Density-matrix bounds for HSiNH as the Si–N bond stretches, (7e, 7o)

The model geometry is planar Cs, with these bond lengths in Å: Si–N 1.61; N–H1 1.01; Si–H2 1.52. Angles: H1–N–Si 135°, H2–Si–N 110°. Dihedral: H1–N–Si–H2 180°. From there Si–N is set to r = 1.61, 1.9, 2.3, 2.7, 3.2 and 4 Å, the pieces moving rigidly. At each point H is the Coulomb Hamiltonian of 7 electrons in the 7 natural orbitals of a ²A′ CASSCF/cc-pVDZ solution, with 8 inner orbitals (6 a′, 2 a″) kept full. This finite model is defined by its integrals in double precision, and its lower bounds say nothing about the continuum.

Orbitals at 1.61 Å (Cs labels; main atomic weights):
1 (a′): σ(Si–N); N 2s 53%, Si 3p 24%
2 (a′): σ(N–H1); N 2p 53%, H1 1s 36%
3 (a′): in-plane π(Si–N); Si 3s 36%, N 2p 34%, Si 3p 28%
4 (a′): mixed; N 2p 53%, Si 3p 24%
5 (a′): σ*(Si–N); Si 3p 49%, N 2p 16%, non-valence 20%
6 (a″): π*(Si–N); Si 3p 65%, N 2p 13%, non-valence 22%
7 (a′): σ*(N–H1); H1 1s 59%, N 2p 25%

E(r) is H's lowest doublet eigenvalue, in millihartree (mEh) from −344.453 hartree. The correlation energy will mean its depth below Φ, the high-spin determinant of these orbitals with most weight in that state. How do the lower bounds hold up along this path, and what do they prove about its shape?

Energy bounds are rounded outwards (lower ones down, upper ones up). The gaps and percentages that follow come from the printed numbers.

⟨H⟩ is linear in the one- and two-electron density matrices (the moments), so its minimum under conditions that every state obeys is a lower bound, here certified in interval arithmetic. The minimizing moments are called the optimum. With annihilators a, occupations n = a†a and their total N, ⟨B†B⟩ ≥ 0 for any linear combination B of monomials aa (D), a†a† (Q) or a†a (G). For aaa (T1) or a†aa (T2), the three-electron terms cancel in ⟨B†B + BB†⟩ ≥ 0. With S_z = S = 1/2, the sum rules are ⟨X(N↑ − 4)⟩ = ⟨X(N↓ − 3)⟩ = ⟨XS₊⟩ = 0 for X = 1 or a†a.

Full CI gives the trial state Ψ (²A′), which is numerically exact, so the gaps below are the lower bounds' own slack.
r | natural occupations | weight of Φ | correlation energy | E ≤
1.61 Å | 1.99 1.98 1.95 1.00 0.03 0.03 0.02 | 0.95 | 59.0 | −59.470
1.9 Å | 1.99 1.98 1.94 1.00 0.06 0.02 0.02 | 0.95 | 58.2 | −39.522
2.3 Å | 1.98 1.97 1.93 1.00 0.07 0.03 0.02 | 0.94 | 63.3 | 26.650
2.7 Å | 1.98 1.95 1.92 0.99 0.07 0.07 0.02 | 0.92 | 72.6 | 86.664
3.2 Å | 1.98 1.95 1.93 1.00 0.06 0.05 0.02 | 0.93 | 61.1 | 111.620
4 Å | 1.98 1.95 1.94 1.00 0.06 0.05 0.02 | 0.93 | 60.0 | 111.510

Lower bounds, with each gap as a share of the correlation energy:
r | DQ | DQG | DQG+T1 | DQG+T1+T2
1.61 Å | −203.8 (245%) | −64.27 (8.1%) | −60.843 (2.3%) | −59.561 (0.15%)
1.9 Å | −352 (537%) | −46.52 (12%) | −40.581 (1.8%) | −39.591 (0.12%)
2.3 Å | −480 (800%) | 18.19 (13%) | 25.511 (1.8%) | 26.585 (0.10%)
2.7 Å | −647 (1011%) | 75.39 (16%) | 85.027 (2.3%) | 86.582 (0.11%)
3.2 Å | −803 (1497%) | 107.85 (6.2%) | 110.956 (1.1%) | 111.594 (0.043%)
4 Å | −953 (1774%) | 109.709 (3.0%) | 111.331 (0.30%) | 111.506 (0.0067%)
mean seconds | 0.6 | 0.9 | 1.5 | 11

Next is the DQG optimum, uncertified. An eigenvalue is the least value of a condition's mean square over B with coefficients of norm 1 (– if above −10⁻⁵).
r | DQG gap | largest difference from Ψ's occupations | T1 eigenvalue | T2 eigenvalue | gap closed by T1
1.61 Å | 4.80 | 0.0083 | −0.0042 | −0.0070 | 71%
1.9 Å | 6.998 | 0.011 | −0.0059 | −0.0094 | 85%
2.3 Å | 8.46 | 0.015 | −0.0078 | −0.012 | 87%
2.7 Å | 11.274 | 0.024 | −0.012 | −0.017 | 85%
3.2 Å | 3.77 | 0.013 | −0.0079 | −0.016 | 82%
4 Å | 1.801 | 0.0058 | −0.0031 | −0.0097 | 90%

At 1.61 Å, Ψ has the leading weights |2221000⟩ 0.949, |2211100⟩ 0.017, |2201020⟩ 0.0082 (digits are occupations of that point's natural orbitals, in order). The DQG optimum violates T1, for example on orbitals 3 [in-plane π(Si–N)], 4 [mixed], 5 [σ*(Si–N)] and 6 [π*(Si–N)]. Take B₁ = a₆↑a₅↑a₄↓ and B₂ = a₆↑a₄↑a₃↓ (braces are anticommutators).
rounded mean of | Ψ | DQG
{B₁†, B₁} = n₄↓n₅↑n₆↑ + (1−n₄↓)(1−n₅↑)(1−n₆↑) = 1 − n₄↓ − n₅↑ − n₆↑ + n₄↓n₅↑ + n₄↓n₆↑ + n₅↑n₆↑ | 0.9601 | 0.9601
{B₂†, B₂} = n₃↓n₄↑n₆↑ + (1−n₃↓)(1−n₄↑)(1−n₆↑) | 0.0117 | 0.0097
{B₁†, B₂} = [n₆↑ + (1−n₆↑)]a†₄↓a†₅↑a₄↑a₃↓ = a†₄↓a†₅↑a₄↑a₃↓ | 0.1043 | 0.1062
In the last column the cross term's size exceeds the Cauchy–Schwarz limit √(0.9601×0.0097) = 0.0965. For B = B₁ − 8B₂, ⟨B†B + BB†⟩ = 0.9601 + 64×0.0097 − 16×0.1062 = −0.1183, against 0.0401 in Ψ. Alone, this 2×2 block gives E ≥ −64.24, closing 0.6% of the gap.

That optimum also violates T2, for example on orbitals 3 [in-plane π(Si–N)], 4 [mixed] and 5 [σ*(Si–N)]. Take B₁ = a†₃↑a₅↓a₄↓ and B₂ = a†₅↑a₄↓a₃↓.
rounded mean of | Ψ | DQG
{B₁†, B₁} = (1−n₃↑)n₄↓n₅↓ + n₃↑(1−n₄↓)(1−n₅↓) = n₃↑ − n₃↑n₄↓ − n₃↑n₅↓ + n₄↓n₅↓ | 0.9642 | 0.9637
{B₂†, B₂} = n₃↓n₄↓(1−n₅↑) + (1−n₃↓)(1−n₄↓)n₅↑ | 0.0039 | 0.0027
{B₁†, B₂} = [n₄↓ + (1−n₄↓)]a†₅↑a†₅↓a₃↓a₃↑ = a†₅↑a†₅↓a₃↓a₃↑ | −0.0521 | −0.0589
In the last column the cross term's size exceeds the Cauchy–Schwarz limit √(0.9637×0.0027) = 0.0510. For B = B₁ + 13B₂, ⟨B†B + BB†⟩ = 0.9637 + 169×0.0027 − 26×0.0589 = −0.1114, against 0.2687 in Ψ. Alone, this 2×2 block gains next to nothing.

At 2.7 Å, where the DQG gap is largest in mEh, Ψ has the leading weights |2221000⟩ 0.915, |2201200⟩ 0.022, |2111200⟩ 0.011. The DQG optimum violates T1, for example on orbitals 2 [σ(Si–N)], 3 [σ*(Si–N)], 5 [Si 3pπ] and 6 [σ*(Si–N)]. Take B₁ = a₆↑a₅↓a₂↑ and B₂ = a₆↑a₅↓a₃↑.
rounded mean of | Ψ | DQG
{B₁†, B₁} = n₂↑n₅↓n₆↑ + (1−n₂↑)(1−n₅↓)(1−n₆↑) = 1 − n₂↑ − n₅↓ − n₆↑ + n₂↑n₅↓ + n₂↑n₆↑ + n₅↓n₆↑ | 0.003 | −0.001
{B₂†, B₂} = n₃↑n₅↓n₆↑ + (1−n₃↑)(1−n₅↓)(1−n₆↑) | 0.001 | −0.002
{B₁†, B₂} = [n₅↓n₆↑ − (1−n₅↓)(1−n₆↑)]a†₂↑a₃↑ = −(1 − n₅↓ − n₆↑)a†₂↑a₃↑ | 0.002 | 0.005
The last column's −0.002 for B₂ is already impossible, and the cross term makes it worse. For B = B₁ − B₂, ⟨B†B + BB†⟩ = −0.001 − 0.002 − 2×0.005 = −0.013, against 0.000 in Ψ. Alone, this 2×2 block gives E ≥ 75.47, closing 0.7% of the gap.

That optimum also violates T2, for example on orbitals 2 [σ(Si–N)], 3 [σ*(Si–N)] and 5 [Si 3pπ]. Take B₁ = a†₂↓a₅↓a₃↑ and B₂ = a†₂↓a₅↓a₂↑.
rounded mean of | Ψ | DQG
{B₁†, B₁} = (1−n₂↓)n₃↑n₅↓ + n₂↓(1−n₃↑)(1−n₅↓) = n₂↓ − n₂↓n₃↑ − n₂↓n₅↓ + n₃↑n₅↓ | 0.009 | 0.010
{B₂†, B₂} = n₂↑(1−n₂↓)n₅↓ + (1−n₂↑)n₂↓(1−n₅↓) | 0.012 | 0.008
{B₁†, B₂} = [(1−n₂↓)n₅↓ − n₂↓(1−n₅↓)]a†₃↑a₂↑ = −(n₂↓ − n₅↓)a†₃↑a₂↑ | 0.009 | 0.014
In the last column the cross term's size exceeds the Cauchy–Schwarz limit √(0.010×0.008) = 0.009. For B = B₁ − B₂, ⟨B†B + BB†⟩ = 0.010 + 0.008 − 2×0.014 = −0.010, against 0.003 in Ψ. Alone, this 2×2 block gives E ≥ 75.44, closing 0.4% of the gap.

At 4 Å, Ψ has the leading weights |2221000⟩ 0.935, |2201200⟩ 0.030, |2021020⟩ 0.021. The DQG optimum violates T1, for example on orbitals 1 [σ(N–H1)], 5 [Si 3pπ] and 7 [σ*(N–H1)]. For B = a₇↓a₅↑a₁↓, {B†, B} = n₁↓n₅↑n₇↓ + (1−n₁↓)(1−n₅↑)(1−n₇↓) = 1 − n₁↓ − n₅↑ − n₇↓ + n₁↓n₅↑ + n₁↓n₇↓ + n₅↑n₇↓ has the mean 0.0012 in Ψ, but −0.0015 in that optimum. Alone, this inequality gains next to nothing.

One point's lower bound and another's upper bound enclose E(4 Å) − E(1.61 Å), which the trial energies put at 170.98.
conditions | at least | at most | width over that
DQG | 109.709 − (−59.470) = 169.179 | 111.510 − (−64.27) = 175.78 | 3.9%
DQG+T1 | 111.331 − (−59.470) = 170.801 | 111.510 − (−60.843) = 172.353 | 0.91%
DQG+T1+T2 | 111.506 − (−59.470) = 170.976 | 111.510 − (−59.561) = 171.071 | 0.056%
DQG proves that 1.61 Å is the lowest of these points in this orbital space, whereas DQ cannot rule out 1.9 Å, 2.3 Å, 2.7 Å, 3.2 Å or 4 Å.